A nuclear rotor with a frozen quasiparticle at spin 33/2: bounds from sums of squares

A rigid core with rotational constants a_k = 4, 1, 4 carries a fixed angular momentum j = (0, 0, 9/2). Its energy is Σ a_k (S_k − j_k)², less the constant 81. On the 34 states of S = 33/2, with [S_x, S_y] = iS_z,
H = 4 S_x² + S_y² + 4 S_z² − 36 S_z.
Bound the lowest eigenvalue E.

Bounds are rounded outwards (lower ones down, upper ones up). Gaps and percentages come from the printed numbers, unless stated otherwise.

A coherent state along the unit vector n has ⟨S_x²⟩ = 264 n_x² + 8.25, so ⟨H⟩ = 1056 n_x² + 264 n_y² + 1056 n_z² − 594 n_z + 74.25. At n = (0, √0.859375, 0.375), E ≤ 226.875. At the unrounded minimum the curvatures of ⟨H⟩/S are 82.50 and 96.00, so harmonic fluctuations would lower its 226.8750 by (√96.00 − √82.50)²/4, to 226.7472 (uncertified). With m the projection on the unrounded best n, the states m = 31/2 and 29/2 lie 89.3 and 174 above m = 33/2, and |⟨33/2|H|29/2⟩| ≈ 4.85. Mixing m ≥ 29/2 gives E ≤ 226.7393 and m ≥ 25/2 gives E ≤ 226.7375.

Berezin–Lieb. H is an integral over coherent-state projectors, which resolve the identity, of a function found by S_x → 17.5 n_x and S_x² → 17.5·18 n_x² − 8.75. So E is at least that function's minimum on the sphere. The function is 1260 n_x² + 315 n_y² + 1260 n_z² − 630 n_z − 78.75. Adding −315 (n² − 1) and completing squares, E ≥ −78.75 + 315 − 315²/945 ≥ 131.250.

Real squares. Adding −1 times the Casimir S_x² + S_y² + S_z² = 288.75 gives H − 288.75 = 3 S_x² + 3 S_z² − 36 S_z. Completing each square, E ≥ 288.75 − 18²/3 ≥ 180.750. Equality would need the sharp values S_x = 0 and S_z = 6, against ΔS_x ΔS_y ≥ |⟨S_z⟩|/2 = 3.

Complex squares are positive too, and bring in the commutators:
A = 3.0003 S_x + 0.03 iS_y, A†A = 9.00180009 S_x² + 0.0009 S_y² − 0.090009 S_z,
B = 3.0003 S_z − 17.985, B†B = 9.00180009 S_z² − 107.920791 S_z + 323.460225.
With −0.9997 times the Casimir,
H − 288.663375 = 3.0003 S_x² + 0.0003 S_y² + 3.0003 S_z² − 36 S_z = A†A/3.0003 + B†B/3.0003 + r S_y² − 17.985²/3.0003,
where r = 0.0003 − 0.03²/3.0003 ≈ 3.0×10⁻⁸ > 0. So E ≥ 288.663375 − 17.985²/3.0003 ≥ 180.854.

Diagonalization gives E ≤ 226.737425, which is about 0.138 below the best coherent state's 226.8750. Gaps are shares of that 0.138. The ground state's unrounded moments give ⟨A†A/3.0003⟩ ≈ 23, ⟨B†B/3.0003⟩ ≈ 23 and ⟨r S_y²⟩ ≈ 7.0×10⁻⁶. The harmonic estimate is too high by 7.1%. The best sums of squares of polynomials of degree d in the spin give these bounds, beside the (uncertified) moments of their dual solutions. Each row has its own certificate, which isn't printed, so d = 1 can beat the rounded squares above.
d | operators | E ≥ | gap | ⟨S_x²⟩ | ⟨S_y²⟩ | ⟨S_z²⟩ | ⟨S_z⟩ | time
1 | 4 | 180.856702 | 33247% | 0.04 | 252.80 | 35.92 | 5.99 | 20 ms
2 | 9 | 226.686174 | 37% | 7.47 | 234.92 | 46.36 | 6.21 | 50 ms
3 | 16 | 226.737251 | 0.13% | 7.62 | 234.98 | 46.15 | 6.20 | 0.1 s
4 | 25 | 226.737422 | 0.0022% | 7.62 | 234.98 | 46.15 | 6.20 | 0.4 s
exact | – | 226.737424 | – | 7.62 | 234.98 | 46.15 | 6.20 | –

For other spins, with the linear terms multiplied by S/16.5, the energy, that scale and each method's gap are below. The row S = 33/2 uses the figures above, and the others unrounded ones.
S | E ≤ | scale | Berezin–Lieb | real squares | d = 1 | d = 2
4 | 24.624 | 0.123 | 20673% | 8931% | 8860% | 55%
8 | 68.838 | 0.0816 | 58704% | 27245% | 27123% | 84%
33/2 | 226.738 | 0.138 | 69194% | 33324% | 33247% | 37%
33 | 782.102 | 0.252 | 74453% | 36506% | 36462% | 18%
66 | 2878.326 | 0.484 | 77016% | 38108% | 38084% | 8.7%